Raising a lower bound with cutting planes, one fixed square at a time: 2 electrons in 5 orbitals of Be₄ as a rhombus with sides of 2.10 Å and an angle of 78° at atoms 1 and 3

Be₄, as a rhombus with sides of 2.10 Å and an angle of 78° at atoms 1 and 3. It lies in the yz plane. We keep 2 electrons in 5 localized RHF/6-31G* orbitals, and freeze the other 14. Filled in the mean field: 1 = p(Be1) + s(Be2) + p(Be3) − sp(Be4). Empty: 2 = s(Be1) − s(Be2) + s(Be3) − sp(Be4), 3 = px(Be2), 4 = px(Be4), 5 = p(Be1).

Let a_p and b_p remove an up and a down electron from orbital p, and E_pq = a_p†a_q + b_p†b_q. Then H = Σ h_pq E_pq + ½ Σ (pq|rs) (E_pq E_rs − δ_qr E_ps) is defined by these rounded integrals, with h_pq = h_qp and (pq|rs) = (qp|rs) = (rs|pq). Any others are set to zero. That can drop small repulsion integrals. With that and the rounding, this H is only a model of the active space. Energies are in millihartree.
h11 = −536, h22 = −278, h33 = −305, h44 = −373, h55 = −197, h12 = −14, h15 = 9, h25 = 30, h34 = −14
(11|11) = 256, (11|22) = 249, (11|33) = 230, (11|44) = 265, (11|55) = 229, (22|22) = 256, (22|33) = 245, (22|44) = 251, (22|55) = 238, (33|33) = 387, (33|44) = 172, (33|55) = 214, (44|44) = 387, (44|55) = 213, (55|55) = 375
(12|12) = 45, (13|13) = 25, (14|14) = 28, (15|15) = 28, (23|23) = 26, (24|24) = 22, (25|25) = 31, (35|35) = 7, (45|45) = 6
(11|12) = 14, (11|15) = −9, (11|25) = −10, (22|12) = 4, (22|15) = −7, (22|25) = −2, (33|12) = −57, (33|15) = −17, (33|25) = 42, (44|12) = 59, (44|15) = −20, (44|25) = −39, (55|12) = −8, (55|15) = 53, (55|25) = 2
(12|15) = −7, (12|25) = −23, (13|14) = −4, (13|23) = −25, (13|24) = −3, (13|35) = −11, (14|23) = 2, (14|24) = 24, (14|45) = −12, (15|25) = −3, (23|35) = 12, (24|45) = −11

E₀ is the lowest energy of this finite-basis H for 2 electrons with total spin 0. ⟨H⟩ is linear in the moments γ_pq = ⟨E_pq⟩ and Γ(pq|rs) = ⟨E_pq E_rs⟩ − δ_qr γ_ps, the spin-free one- and two-electron reduced density matrices (RDMs). As H is real, we can take the state to be real, with γ_pq = γ_qp and Γ(pq|rs) = Γ(rs|pq) = Γ(qp|sr). Minimizing ⟨H⟩ over all values of the moments that meet a chosen set of necessary conditions is a semidefinite program, and gives a lower bound (the variational 2-RDM method, or bootstrap).

Our operators are the excitations E_pq, the triplet excitations M_pq = √6 b_p†a_q, the singlet pairs S_pq = b_q a_p + b_p a_q, the triplet pairs T_pq = √6 a_q a_p, the hole pairs S† and T†, and c_p = √2 a_p and c†. The square roots only clear fractions. Averaging a state over all directions of its spin leaves γ and Γ unchanged, so we always do so, for trial states too. Then γ and Γ determine the averages of our operators' products. Normal ordering gives
⟨M_pq†M_rs⟩ = 3δ_pr γ_qs − Γ(qp|rs) − 2Γ(qs|rp)
⟨S_pq†S_rs⟩ = Γ(pr|qs) + Γ(ps|qr)

The N-representability conditions that we impose are:
- Sum rules, two for the number of electrons and one for the total spin: Σ γ_pp = 2, Σ_r Γ(pq|rr) = γ_pq and Σ_r Γ(pr|rq) = γ_pq.
- Box bounds: 0 ≤ γ_pp ≤ 2, 0 ≤ Γ(pp|qq) ≤ 4, and any other γ is within ±1 and Γ within ±2.
- ⟨A†A⟩ ≥ 0 for each single operator A above.
- The square O†O has ⟨O†O⟩ ≥ 0 for every real combination O of the operators in a chosen basis, so that their moment matrix ⟨A†B⟩ is positive semidefinite. It has a block for each type of operator, and the constant 1 counts as type E. Complete blocks give the P (S, T), Q (S†, T†) and G (E, M) conditions. With only two electrons, P alone would already be exact.

This H is small enough to diagonalize, so we do that first. To make a trial state, we take the main kets of the exact lowest state, and optimize and round their amplitudes. This trial state, which we don't normalize, gives an upper bound. In its kets, pq creates the singlet pair a_p†b_q† + a_q†b_p†, and pp creates a_p†b_p†.
ψ = 200|11⟩ − 16|22⟩ − 11|44⟩ − 8|33⟩ − 6|55⟩ + 3|25⟩
Its energy is U ≈ −823.303, and its correlation energy, counted from its first ket, is 7.3. The orbitals hold 1.98, 0.01, 0.00, 0.01 and 0.00 electrons. By the gap we mean U minus the lower bound, and by a gain or loss a rise or fall of the lower bound. We also solve with complete blocks beforehand, and use that bound and E₀ to judge our progress and decide when to stop.

We start with these operators in the basis:
Complete blocks: E, T
The bound is then −834.78.

Instead of enlarging the basis, we now add cutting planes: single conditions ⟨O†O⟩ ≥ 0, in which O has up to 3 terms with fixed coefficients. The most violated cut on a few operators is the lowest eigenvector of their moment matrix at the minimizer. We also try 1 − θ times that matrix plus θ times the trial state's, which favours an O that nearly annihilates ψ. The eigenvectors are scaled and rounded to integers.

If the square averages to −v at the minimizer and to s in ψ, then moving the minimizer a fraction v/(v + s) of the way to ψ satisfies the cut. So its gain has the ceiling gap × v/(v + s). At each step we search all the operators, in the basis or not, for small sets that give a violated cut, and shortlist up to ten by cheap estimates that use ψ. We make their cuts for θ = 0, 0.5, 0.8 and 0.95, and discard any that the minimizer satisfies. We try the rest by solving again, and keep the best. Those that we show or work through are picked afterwards: the winner, and a random sample that favours cuts from the same set. Choices are made before rounding, and ties or very near ties are broken arbitrarily. Gains, losses and computed bounds follow from the rounded gaps, so a very small gain or loss shows as zero. Moments, matrix entries, weights and other diagnostics are each rounded from unrounded values, so they can disagree in the last digits, or show as zero when small. Numbers are computed in floating point unless they are called proved. Proved bounds are rounded outwards, and the windows between them come from the printed numbers, as do percentages. By the minimizer we mean the optimal moments, taken near their analytic centre if they aren't unique.

Steps 1 to 3, showing only what we keep:
step | gap | θ | O | ⟨O†O⟩ | in ψ | ceiling | gain
1 | 11.48 | 0.95 | 7 S22 + 6 S44 + S11 | −17 | <0.1 | 11.5 | 5.41
2 | 6.07 | 0.8 | 14 S33 + S11 | −11 | 0.8 | 5.7 | 2.00
3 | 4.07 | 0.8 | 19 S55 + S11 | −11 | 0.7 | 3.8 | 1.45

The dual solution is a certificate: it writes ⟨H⟩ as the bound plus nonnegative terms, such as weighted squares. A term's slack is its value in ψ, so the slacks add up to the gap and show where the bound, or ψ, falls short. In a tight certificate, an operator's square can therefore have a large weight only if the operator nearly annihilates ψ. A certificate's split into squares isn't unique, so squares that we quote in different places can come from different splits.

Step 4. The gap is 2.619. We try 15 cuts, and show 7.
Slack in each block or other part of the certificate, leaving out any that rounds to zero: box bounds 0.03, single operators 0.04, E 2.13, cuts 0.42.
The minimizer has Γ(24|24) = 0.023 (0.009 in ψ; coefficient 22 in ⟨H⟩, counting every term with this moment) and Γ(14|24) = −0.011 (0.000 in ψ; coefficient 48 in ⟨H⟩). For A = M14, B = M24 and C = M42,
⟨A†A⟩ = 3γ44 − 2Γ(11|44) − Γ(14|41) = 0.04
⟨A†B⟩ = −2Γ(12|44) − Γ(14|42) = 0.028, ⟨B†B⟩ = 3γ44 − 2Γ(22|44) − Γ(24|42) = 0.044
⟨A†C⟩ = −3Γ(14|24) = 0.033, ⟨B†C⟩ = −3Γ(24|24) = −0.068, ⟨C†C⟩ = 3γ22 − 2Γ(22|44) − Γ(24|42) = 0.053
In ψ, these entries are 0.018; 0, 0.0179; 0, −0.0261, 0.0393.
θ | O | ⟨O†O⟩ | in ψ | ceiling | gain
0 | A − B − C | −0.12 | 0.023 | 2.20 | 0.218
0.5 | 2B + 2C − A | −0.36 | 0.038 | 2.37 | 0.314
0.8 | 3B + 2C − A | −0.47 | 0.023 | 2.50 | 0.251
0.95 | 6B + 4C − A | −1.4 | 0.04 | 2.55 | 0.159
0 | 2 S22 − 2 S44 − S12 | −0.26 | 0.010 | 2.52 | 0.369
0.5 | S13 + S14 + S24 | −0.055 | 0 | 2.62 | 0.170
0 | S14 + S24 − S45 | −0.056 | 0 | 2.62 | 0.222
We keep the square of 2 S22 − 2 S44 − S12. Since S12 takes an electron from the nearly empty orbital 2, it nearly annihilates ψ, and its square averages to about 0 there.

Step 5. The gap is 2.250. We try 12 cuts, and show 4.
Terms with most slack, taking at most one from each block: the square of E12 + 0.78 E44 − 0.73 E25 − 0.61 + … with weight 69 has 0.7; the square of S33 + 0.07 S11 with weight 58 has 0.23.
The minimizer has Γ(23|35) = −0.004 (0.000 in ψ; coefficient 24 in ⟨H⟩) and Γ(25|33) = −0.004 (0.000 in ψ; coefficient 84 in ⟨H⟩). For A = S23 and B = S35,
⟨A†A⟩ = Γ(22|33) + Γ(23|32) = 0
⟨A†B⟩ = Γ(23|35) + Γ(25|33) = −0.008, ⟨B†B⟩ = Γ(33|55) + Γ(35|53) = 0
In ψ, these entries are 0; 0, 0.
θ | O | ⟨O†O⟩ | in ψ | ceiling | gain
0 | A + B | −0.016 | 0 | 2.25 | 0.105
0.5 | 12 M14 − 8 M13 − M41 | −7.7 | 1.3 | 1.93 | 0.102
0.95 | 40 S25 − S11 | −3.9 | 0.63 | 1.94 | 0.076
0 | S24 − S45 | −0.019 | 0 | 2.25 | 0.133
We keep the square of S24 − S45. Since S45 takes an electron from the nearly empty p(Be1), it nearly annihilates ψ, and its square averages to about 0 there.

Step 6. The gap is 2.117. We try 15 cuts, and show 7.
The minimizer has Γ(25|25) = −0.002 (0.005 in ψ; coefficient 31 in ⟨H⟩) and Γ(12|12) = −0.189 (−0.158 in ψ; coefficient 45 in ⟨H⟩). For A = S55, B = S22 and C = S11,
⟨A†A⟩ = 2Γ(55|55) = 0.007
⟨A†B⟩ = 2Γ(25|25) = −0.005, ⟨B†B⟩ = 2Γ(22|22) = 0.042
⟨A†C⟩ = 2Γ(15|15) = −0.167, ⟨B†C⟩ = 2Γ(12|12) = −0.377, ⟨C†C⟩ = 2Γ(11|11) = 3.91
In ψ, these entries are 0.0036; 0.0095, 0.0253; −0.119, −0.316, 3.95.
θ | O | ⟨O†O⟩ | in ψ | ceiling | gain
0 | 7A + 6B + C | −1.5 | 0.38 | 1.69 | 0.139
0.5 | 8A + 7B + C | −2.1 | 0.16 | 1.97 | 0.167
0.8 | 9A + 8B + C | −2.6 | 0.03 | 2.09 | 0.160
0.95 | 20A + 17B + 2C | −12 | <0.1 | 2.12 | 0.150
0.5 | 13 M14 − 7 M13 − M41 | −6.0 | 0.95 | 1.83 | 0.106
0.95 | 40 S25 − S11 | −3.9 | 0.63 | 1.82 | 0.075
0.8 | 4 S12 + S44 | −0.087 | 0.012 | 1.86 | 0.063
We keep the square of 8 S55 + 7 S22 + S11. To see why S22 and S11 go together, note that S22|22⟩ = S11|11⟩. These kets have amplitudes −16 and 200 in ψ, so they cancel in S22 + 0.08 S11. Its square averages to 0 in ψ, against 0.025 for S22 alone.

Step 7. The gap is 1.950. We try 21 cuts, and show 6.
The minimizer has Γ(14|24) = −0.006 (0.000 in ψ; coefficient 48 in ⟨H⟩) and Γ(15|25) = 0.005 (0.000 in ψ; coefficient −6 in ⟨H⟩). For A = S12, B = S44 and C = S55,
⟨A†A⟩ = Γ(11|22) + Γ(12|21) = 0
⟨A†B⟩ = 2Γ(14|24) = −0.0121, ⟨B†B⟩ = 2Γ(44|44) = 0.006
⟨A†C⟩ = 2Γ(15|25) = 0.0095, ⟨B†C⟩ = 2Γ(45|45) = 0.0041, ⟨C†C⟩ = 2Γ(55|55) = 0.0057
In ψ, these entries are 0; 0, 0.01195; 0, 0.0065, 0.00356.
θ | O | ⟨O†O⟩ | in ψ | ceiling | gain
0 | 2A + B − C | −0.083 | 0.0025 | 1.89 | 0.212
0.8 | 4A − 3C + 2B | −0.40 | 0.002 | 1.94 | 0.169
0.5 | 40 S25 − S11 | −4.3 | 0.63 | 1.70 | 0.086
0.8 | 23 S33 + S11 | −1.8 | 0.03 | 1.92 | 0.104
0.5 | 13 S44 − 9 S34 + S11 | −4.4 | 0.32 | 1.82 | 0.131
0.95 | 14 S12 + S44 | −0.33 | 0.012 | 1.88 | 0.053
We keep the square of 2 S12 + S44 − S55.

Step 8. The gap is 1.738. We try 15 cuts, and show 8.
The minimizer has Γ(45|45) = −0.003 (0.003 in ψ; coefficient 6 in ⟨H⟩) and Γ(14|14) = −0.125 (−0.109 in ψ; coefficient 28 in ⟨H⟩). For A = S44, B = S55 and C = S11,
⟨A†A⟩ = 2Γ(44|44) = 0.012
⟨A†B⟩ = 2Γ(45|45) = −0.00595, ⟨B†B⟩ = 2Γ(55|55) = 0.0041
⟨A†C⟩ = 2Γ(14|14) = −0.25, ⟨B†C⟩ = 2Γ(15|15) = −0.142, ⟨C†C⟩ = 2Γ(11|11) = 3.93
In ψ, these entries are 0.012; 0.0065, 0.0036; −0.217, −0.119, 3.95.
θ | O | ⟨O†O⟩ | in ψ | ceiling | gain
0 | 9A + 8B + C | −2.5 | 0.28 | 1.56 | 0.165
0.5 | 10A + 9B + C | −3.2 | 0.13 | 1.67 | 0.187
0.8 | 11A + 10B + C | −3.9 | 0.04 | 1.72 | 0.196
0.95 | 12A + 11B + C | −4.5 | <0.01 | 1.74 | 0.196
0.5 | 13 M14 − 9 M13 − M41 | −7.3 | 1.2 | 1.49 | 0.094
0.5 | 22 S33 + S11 | −1.6 | 0.06 | 1.68 | 0.100
0 | 3 S44 + 3 S55 − 2 S22 | −0.20 | 0.036 | 1.47 | 0.129
0.5 | S23 + S35 | −0.013 | 0 | 1.74 | 0.102
We keep the square of 12 S44 + 11 S55 + S11. Note that S44|44⟩ = S11|11⟩. These kets have amplitudes −11 and 200 in ψ, so they cancel in S44 + 0.055 S11. Its square averages to 0 in ψ, against 0.012 for S44 alone.

Step 9. The gap is 1.542. We try 19 cuts, and show 5.
Slack by part: box bounds 0.03, single operators 0.04, E 1.04, cuts 0.43.
Terms with most slack: the square of E13 − 0.62 E23 − 0.41 E53 − 0.31 E32 + … with weight 79 has 0.47; the square of S33 + 0.07 S11 with weight 62 has 0.24.
The minimizer has Γ(11|34) = −0.006 (0.000 in ψ; coefficient 0 in ⟨H⟩) and Γ(13|41) = −0.006 (0.000 in ψ; coefficient −8 in ⟨H⟩). For A = S13, B = S14 and C = S24,
⟨A†A⟩ = Γ(11|33) + Γ(13|31) = 0.004
⟨A†B⟩ = Γ(11|34) + Γ(13|41) = −0.013, ⟨B†B⟩ = Γ(11|44) + Γ(14|41) = 0.001
⟨A†C⟩ = Γ(12|34) + Γ(14|32) = −0.001, ⟨B†C⟩ = Γ(12|44) + Γ(14|42) = −0.005, ⟨C†C⟩ = Γ(22|44) + Γ(24|42) = 0
In ψ, these entries are 0; 0, 0; 0, 0, 0.
θ | O | ⟨O†O⟩ | in ψ | ceiling | gain
0 | 2A + 2B + C | −0.11 | 0 | 1.54 | 0.085
0.95 | 24 M13 − 2 M14 − M31 | −5.6 | 0.08 | 1.52 | 0.160
0 | 10 M13 − 10 M14 + M41 | −5.4 | 2.1 | 1.11 | 0.065
0.8 | 10 S22 − 10 S25 + S11 | −3.3 | 0.01 | 1.54 | 0.154
0.5 | 40 S25 − S11 | −4.2 | 0.63 | 1.34 | 0.078
We keep the square of 24 M13 − 2 M14 − M31. Note that M13|33⟩ = −M31|11⟩. These kets have amplitudes −8 and 200 in ψ, so they cancel in M13 − 0.04 M31. Its square averages to 0 in ψ, against 0.0095 for M13 alone.

Step 10. The gap is 1.382. We try 14 cuts, and show 4.
The minimizer has Γ(23|35) = −0.004 (0.000 in ψ; coefficient 24 in ⟨H⟩) and Γ(25|33) = −0.004 (0.000 in ψ; coefficient 84 in ⟨H⟩). For A = S23 and B = S35,
⟨A†A⟩ = Γ(22|33) + Γ(23|32) = 0
⟨A†B⟩ = Γ(23|35) + Γ(25|33) = −0.0076, ⟨B†B⟩ = Γ(33|55) + Γ(35|53) = 0
In ψ, these entries are 0; 0, 0.
θ | O | ⟨O†O⟩ | in ψ | ceiling | gain
0 | A + B | −0.015 | 0 | 1.38 | 0.146
0.5 | M22 + M25 | −0.029 | 0.0013 | 1.32 | 0.110
0 | 2 M22 + 2 M25 + M52 | −0.20 | 0.015 | 1.29 | 0.126
0.5 | 40 S25 − S11 | −3.6 | 0.63 | 1.18 | 0.058
We keep the square of S23 + S35.

Step 11. The gap is 1.236. We try 18 cuts, and show 8.
The minimizer has Γ(22|25) = 0.0006 (−0.0024 in ψ; coefficient −4 in ⟨H⟩) and Γ(12|15) = 0.050 (0.030 in ψ; coefficient −14 in ⟨H⟩). For A = S22, B = S25 and C = S11,
⟨A†A⟩ = 2Γ(22|22) = 0.0234
⟨A†B⟩ = 2Γ(22|25) = 0.00116, ⟨B†B⟩ = Γ(22|55) + Γ(25|52) = 0
⟨A†C⟩ = 2Γ(12|12) = −0.3136, ⟨B†C⟩ = 2Γ(12|15) = 0.1008, ⟨C†C⟩ = 2Γ(11|11) = 3.931
In ψ, these entries are 0.0253; −0.0047, 0.0009; −0.316, 0.059, 3.95.
θ | O | ⟨O†O⟩ | in ψ | ceiling | gain
0 | 9A − 9B + C | −1.8 | 0.08 | 1.18 | 0.083
0.8 | 10A − 10B + C | −2.2 | 0.01 | 1.23 | 0.091
0.95 | 21B − 20A − 2C | −9.4 | 0.03 | 1.23 | 0.091
0.5 | 8 S22 + 8 S33 + S11 | −2.1 | 0.01 | 1.23 | 0.026
0.95 | 40 S25 − S11 | −4.1 | 0.63 | 1.07 | 0.080
0.95 | 25 S33 + S11 | −1.4 | 0 | 1.24 | 0.022
0 | 29 S55 + S11 | −1.7 | 0.07 | 1.19 | 0.060
0 | 3 S55 − S22 | −0.023 | 0.0004 | 1.21 | 0.053
We keep the square of 21 S25 − 20 S22 − 2 S11.

Step 12. The gap is 1.145. We try 14 cuts, and show 5.
The minimizer has Γ(22|55) = 0 (0.0004 in ψ) and Γ(25|52) = 0 (0.0004 in ψ; coefficient 31 in ⟨H⟩). For A = S25 and B = S22,
⟨A†A⟩ = Γ(22|55) + Γ(25|52) = 0
⟨A†B⟩ = 2Γ(22|25) = −0.00513, ⟨B†B⟩ = 2Γ(22|22) = 0.025
In ψ, these entries are 0.0009; −0.00474, 0.025.
θ | O | ⟨O†O⟩ | in ψ | ceiling | gain
0 | 5A + B | −0.026 | 0.0001 | 1.14 | 0.049
0.95 | 11A + 2B | −0.13 | <0.001 | 1.15 | 0.055
0.5 | 40 S25 − S11 | −1.1 | 0.63 | 0.73 | 0.010
0.5 | 29 S55 + S11 | −1.1 | 0.07 | 1.08 | 0.020
0 | S13 − S23 | −0.011 | 0 | 1.15 | 0.048
We keep the square of 11 S25 + 2 S22.

Step 13. The gap is 1.090. We try 15 cuts, and show 7.
The minimizer has Γ(13|13) = −0.089 (−0.079 in ψ; coefficient 25 in ⟨H⟩) and Γ(33|33) = 0.0028 (0.0032 in ψ). For A = S33 and B = S11,
⟨A†A⟩ = 2Γ(33|33) = 0.0055
⟨A†B⟩ = 2Γ(13|13) = −0.179, ⟨B†B⟩ = 2Γ(11|11) = 3.93
In ψ, these entries are 0.00632; −0.158, 3.95.
θ | O | ⟨O†O⟩ | in ψ | ceiling | gain
0 | 20A + B | −1.0 | 0.16 | 0.94 | 0.053
0.5 | 22A + B | −1.3 | 0.06 | 1.04 | 0.039
0.8 | 23A + B | −1.4 | 0.03 | 1.07 | 0.033
0.95 | 25A + B | −1.6 | 0 | 1.09 | 0.024
0.5 | 29 M15 − M51 | −1.8 | 1.2 | 0.65 | 0.033
0.5 | 8 S33 + 7 S22 + S11 | −1.9 | 0.06 | 1.06 | 0.027
0 | S14 + S24 | −0.012 | 0 | 1.09 | 0.105
We keep the square of S14 + S24.

Step 14. The gap is 0.985. We try 15 cuts, and show 8.
Terms with most slack: the square of E13 − 0.56 E23 − 0.25 E32 − 0.21 E53 + … with weight 92 has 0.38; the square of S33 + 0.07 S11 with weight 30 has 0.12.
The minimizer has Γ(15|15) = −0.066 (−0.059 in ψ; coefficient 28 in ⟨H⟩) and Γ(55|55) = 0.00155 (0.00178 in ψ). For A = S55 and B = S11,
⟨A†A⟩ = 2Γ(55|55) = 0.0031
⟨A†B⟩ = 2Γ(15|15) = −0.133, ⟨B†B⟩ = 2Γ(11|11) = 3.93
In ψ, these entries are 0.003556; −0.1185, 3.95.
θ | O | ⟨O†O⟩ | in ψ | ceiling | gain
0 | 27A + B | −1.0 | 0.14 | 0.86 | 0.035
0.5 | 29A + B | −1.2 | 0.07 | 0.93 | 0.034
0.8 | 31A + B | −1.3 | 0.02 | 0.97 | 0.031
0.95 | 33A + B | −1.5 | <0.01 | 0.99 | 0.026
0.8 | 8 S22 + 8 S33 + S11 | −2.3 | 0.01 | 0.98 | 0.030
0.95 | S13 − S23 | −0.010 | 0 | 0.99 | 0.053
0.95 | 3 S44 − 2 S22 | −0.042 | 0.0001 | 0.98 | 0.058
0 | 3 S55 − 2 S44 | −0.040 | 0.0016 | 0.95 | 0.081
We keep the square of 3 S55 − 2 S44.

Steps 15 to 17, showing only what we keep:
step | gap | θ | O | ⟨O†O⟩ | in ψ | ceiling | gain
15 | 0.904 | 0 | S13 − S23 | −0.010 | 0 | 0.90 | 0.084
16 | 0.820 | 0.5 | 8 S22 + 8 S33 + S11 | −3.2 | 0.01 | 0.82 | 0.206
17 | 0.614 | 0 | S12 − S25 − S33 | −0.027 | 0.0025 | 0.56 | 0.182

With 17 cuts, the bound is −823.735 and the gap is 0.432. We stop here to keep the program small. These are the cuts' weights in the final certificate, and what each is now worth:
step | gain when added | weight now | loss if removed now
1 | 5.41 | 0.32 | 0.813
2 | 2.00 | 0 | 0.000
3 | 1.45 | 0 | 0.000
4 | 0.369 | 1.1 | 0.017
5 | 0.133 | 28 | 0.669
6 | 0.167 | 0.23 | 0.459
7 | 0.212 | 8.1 | 0.200
8 | 0.196 | 0.25 | 0.541
9 | 0.160 | 0.067 | 0.262
10 | 0.146 | 20 | 0.162
11 | 0.091 | 0.042 | 0.176
12 | 0.055 | 0.81 | 0.103
13 | 0.105 | 27 | 0.237
14 | 0.081 | 3.3 | 0.087
15 | 0.084 | 31 | 0.272
16 | 0.206 | 0.31 | 0.383
17 | 0.182 | 14 | 0.182
Putting the cuts' terms into the basis instead (16 more operators), so that the solver can choose the coefficients, leaves a gap of 0.124.

For comparison, we can always take the most violated cut that we find, with θ = 0. To offset the factors √6, we divide the violations in blocks M, T and T† by 3 before comparing them. That gives these cuts and gaps: 3 S22 + 3 S44 + S11 → 8.68; 4 S22 + 4 S33 + S11 → 7.04; 5 S44 + 5 S55 + S11 → 5.64; 6 S22 + 4 S44 + S11 → 4.82; 7 S55 + 6 S22 + S11 → 4.46; 7 S33 + 5 S44 + S11 → 3.13; 8 S33 + 7 S22 + S11 → 2.967; 10 S44 − 6 S34 + S11 → 2.721; 9 S44 − 7 S25 + S11 → 2.568; 9 S44 + 9 S55 + S11 → 2.336. After as many cuts, the search above had 1.236.

Completing every block, which gives all of P, Q and G, would leave a gap of 0.056. Adding the T1 and T2 conditions as well, ⟨O†O + OO†⟩ ≥ 0 for every cubic O, would leave 0.056.

The sum-of-squares certificate for the conditions that we chose, rounded to rational numbers and verified in exact arithmetic, proves E₀ ≥ −823.736.

With the trial state, we have proved −823.736 ≤ E₀ ≤ −823.303, a window of 0.433, or 5.9% of ψ's correlation energy. Our earlier diagonalization gave E₀ ≈ −823.359, so the lower bound is off by 0.377 and the upper by 0.056.